A nonomino in the magnetic field B = 2

· ■ ■ ·
· ■ ■ ·
■ ■ ■ ■
■ · · ·

These unit squares have the origin at the picture's lower left corner. Bound the lowest eigenvalue λ₁ of the continuum (−i∇ − A)², with curl A = B and hard walls.

Bounds, including that on |A|, are rounded outwards (lower ones down, upper ones up). Percentages come from the printed bounds.

The flux is 2×9/2π = 2.86 quanta. Take A = B(−0.5y + 0.9, 0.5x − 0.9).

hull corner | A/B | squared
(3, 4) | (−1.1, 0.6) | 1.57
(1, 4) | (−1.1, −0.4) | 1.37
(0, 2) | (−0.1, −0.9) | 0.82
(0, 0) | (0.9, −0.9) | 1.62
(1, 0) | (0.9, −0.4) | 0.97
(4, 1) | (0.4, 1.1) | 1.37
(4, 2) | (−0.1, 1.1) | 1.22

So |A| ≤ 1.28B, and by the triangle inequality no √λₙ moves faster than 1.28 per unit of B. If the bound so carried for level n exceeds Ritz value n − 1, Lehmann–Goerisch restores tight lower bounds below n. Each step thus spends at least one level. At B = 0, where Lehmann–Goerisch starts the chain from Liu's bound on a higher level, 3.3980 ≤ λ₁ ≤ 3.3983. Each row carries one bound to the next field, checks it against the Ritz value below it, and encloses λ₁ there.

at the old B | new B | carried bound | Ritz | λ₁
λ₂₅ ≥ 45.78 | 0.02 | (√45.78 − 0.0256)² ≥ 45.43 | λ₂₄ ≤ 43.91 | 3.398 to 3.399
λ₂₃ ≥ 42.50 | 0.04 | (√42.50 − 0.0256)² ≥ 42.16 | λ₂₂ ≤ 41.43 | 3.398 to 3.399
λ₂₀ ≥ 39.59 | 0.22 | (√39.59 − 0.2304)² ≥ 36.74 | λ₁₉ ≤ 36.06 | 3.402 to 3.403
λ₁₈ ≥ 35.28 | 0.42 | (√35.28 − 0.256)² ≥ 32.30 | λ₁₇ ≤ 31.85 | 3.414 to 3.415
λ₁₇ ≥ 31.55 | 0.46 | (√31.55 − 0.0512)² ≥ 30.97 | λ₁₆ ≤ 30.55 | 3.417 to 3.418
λ₁₆ ≥ 30.29 | 0.48 | (√30.29 − 0.0256)² ≥ 30.00 | λ₁₅ ≤ 29.52 | 3.419 to 3.420
λ₁₄ ≥ 28.98 | 0.7 | (√28.98 − 0.2816)² ≥ 26.02 | λ₁₃ ≤ 25.69 | 3.443 to 3.444
λ₁₃ ≥ 25.58 | 0.74 | (√25.58 − 0.0512)² ≥ 25.06 | λ₁₂ ≤ 24.83 | 3.448 to 3.449
λ₁₂ ≥ 24.60 | 0.92 | (√24.60 − 0.2304)² ≥ 22.36 | λ₁₁ ≤ 22.11 | 3.476 to 3.477
λ₁₁ ≥ 21.94 | 0.98 | (√21.94 − 0.0768)² ≥ 21.22 | λ₁₀ ≤ 20.98 | 3.486 to 3.487
λ₁₀ ≥ 20.94 | 1.18 | (√20.94 − 0.256)² ≥ 18.66 | λ₉ ≤ 18.49 | 3.526 to 3.527
λ₉ ≥ 18.45 | 1.32 | (√18.45 − 0.1792)² ≥ 16.94 | λ₈ ≤ 16.82 | 3.558 to 3.559
λ₈ ≥ 16.73 | 1.42 | (√16.73 − 0.128)² ≥ 15.69 | λ₇ ≤ 15.48 | 3.583 to 3.584
λ₇ ≥ 15.43 | 1.6 | (√15.43 − 0.2304)² ≥ 13.67 | λ₆ ≤ 13.44 | 3.632 to 3.633
λ₆ ≥ 13.40 | 1.78 | (√13.40 − 0.2304)² ≥ 11.76 | λ₅ ≤ 11.68 | 3.687 to 3.689
λ₅ ≥ 11.59 | 1.88 | (√11.59 − 0.128)² ≥ 10.73 | λ₄ ≤ 10.49 | 3.720 to 3.722
λ₄ ≥ 10.44 | 2 | (√10.44 − 0.1536)² ≥ 9.470 | λ₃ ≤ 8.998 | 3.76258 to 3.76289

After 17 steps with 1281 quintic functions (8.0 s), 3.76258 ≤ λ₁ ≤ 3.76289, a width of 0.085% of the magnetic shift, which is about 3.76289 − 3.3980 = 0.36489. Also 6.220 ≤ λ₂ ≤ 6.222 and 8.965 ≤ λ₃ ≤ 8.998. The Landau bound λ₁ ≥ B reaches 53% of λ₁, and the diamagnetic bound, which is the field-free 3.3980, reaches 90%. Uncertified, the field-free state has the position covariance C ≈ [0.153, 0.003; 0.003, 0.314], so its shift B² det C/tr C ≈ 0.411 in the best linear gauge is 1.13 times the true one.